Charge transfer with three strictly correlated electrons on 8 sites of a square lattice

A finite lattice model has three electrons, at most two per site. The sites are A (0,0), B (0,1), C (2,0), D (3,0), E (4,0), F (3,1), G (4,1), H (5,1):

  A   C D E
  B     F G H

The Coulomb pair energy 120/r is rounded to w = 120, 85, 60, 54, 40, 38, 30, 29, 24, 24 at squared distances r² = 1, 2, 4, 5, 9, 10, 16, 17, 25, 26. A pair on one site has w = 180. For 0 ≤ x ≤ 0.8 the mean occupations are ρ = A 0.8 − x, B x, C 0.2, D 0.4, E 0.8 − x, F 0.3, G 0.4, H 0.1 + x. A plan is a mixture of configurations (lists of occupied sites) with these means, and V(x) is the least mean repulsion of any plan.

The pair energies are
    A   B   C   D   E   F   G   H
A 180 120  60  40  30  38  29  24
B     180  54  38  29  40  30  24
C         180 120  60  85  54  38
D             180 120 120  85  54
E                 180  85 120  85
F                     180 120  60
G                         180 120
H                             180

Lower bounds. For a potential u on the sites, let c be the least of repulsion minus summed u over the 112 configurations. Averaging over a plan gives V(x) ≥ c + Σ u_i ρ_i(x), a line of slope u_B + u_H − u_A − u_E. Each u below is optimal at the stated x, and a configuration that attains c is in brackets.
1. At x = 0, u = (3, 0, 58, 102, 127, 65, 91, 40) has c = 190 − 232 = −42 (ADE) and Σuρ = 216.3 − 90x, so V ≥ 174.3 − 90x.
2. At x = 0.8, u = (0, 2, 40, 55, 77, 63, 113, 76) has c = 122 − 139 = −17 (AFH) and Σuρ = 163.3 + x, so V ≥ 146.3 + x.
3. Lines 1 and 2 cross at x ≈ 0.31, where u = (1, 0, 45, 60, 82, 65, 88, 51) has c = 154 − 149 = 5 (ADG) and Σuρ = 159.2 − 32x, so V ≥ 164.2 − 32x.
4. Lines 1 and 3 cross at x ≈ 0.17, where u = (1, 0, 45, 89, 114, 54, 80, 40) has c = 154 − 170 = −16 (ADG) and Σuρ = 188.8 − 75x, so V ≥ 172.8 − 75x.
5. Lines 2 and 3 cross at x ≈ 0.54, where u = (0, 2, 47, 62, 84, 70, 113, 76) has c = 122 − 146 = −24 (AFH) and Σuρ = 175.2 − 6x, so V ≥ 151.2 − 6x.

Upper bounds. At both ends, and wherever the highest line changes, a plan attains it:
x = 0: 0.3 AEF + 0.2 ADE + 0.2 ADG + 0.1 AEG + 0.1 CEG + 0.1 CEH costs 0.3·153 + 0.2·190 + 0.2·154 + 0.1·179 + 0.1·234 + 0.1·183 = 174.3.
Lines 1 and 4, x = 1.5/15 = 0.1: 0.3 ADG + 0.3 AEF + 0.2 CEH + 0.1 AEG + 0.1 BDE costs 0.3·154 + 0.3·153 + 0.2·183 + 0.1·179 + 0.1·187 = 165.3.
Lines 4 and 3, x = 8.6/43 = 0.2: 0.3 ADG + 0.3 AEF + 0.2 CEH + 0.1 BDG + 0.1 BEH costs 0.3·154 + 0.3·153 + 0.2·183 + 0.1·153 + 0.1·138 = 157.8.
Lines 3 and 5, x = 13/26 = 0.5: 0.4 BDG + 0.3 AFH + 0.2 CEH + 0.1 BEH costs 0.4·153 + 0.3·122 + 0.2·183 + 0.1·138 = 148.2.
Lines 5 and 2, x = 4.9/7 = 0.7: 0.2 BDG + 0.2 BDH + 0.2 BFH + 0.2 CGH + 0.1 AFH + 0.1 BEH costs 0.2·153 + 0.2·116 + 0.2·124 + 0.2·212 + 0.1·122 + 0.1·138 = 147.
x = 0.8: 0.3 BDH + 0.3 BFH + 0.2 CGH + 0.1 BDG + 0.1 BGH costs 0.3·116 + 0.3·124 + 0.2·212 + 0.1·153 + 0.1·174 = 147.1.
Mixing neighbouring plans attains it in between, so V is exact throughout. Its greatest sag below its end-to-end chord is 9.7, and relative to that the largest gap was 80% with 2 lines and 11% with 3 or 4.

At a kink two potentials are optimal, so their difference stops a combination of counts n from fluctuating:
x | slope | in every optimal plan
0.1 | −90 → −75 | 13n(BH) + 11n(A) + 2n(FG) = 13, and also n(ABH) = 1
0.2 | −75 → −32 | 11n(FH) + 8n(G) − 29n(D) − 32n(E) = −21, and also n(DE) = 1
0.5 | −32 → −6 | 23n(GH) + 3n(F) − 3n(A) = 23, and also n(GH) = 1
0.7 | −6 → 1 | n(ABGH) = 2
For any bias b between −75 and −32, V(x) − bx is least at x = 0.2.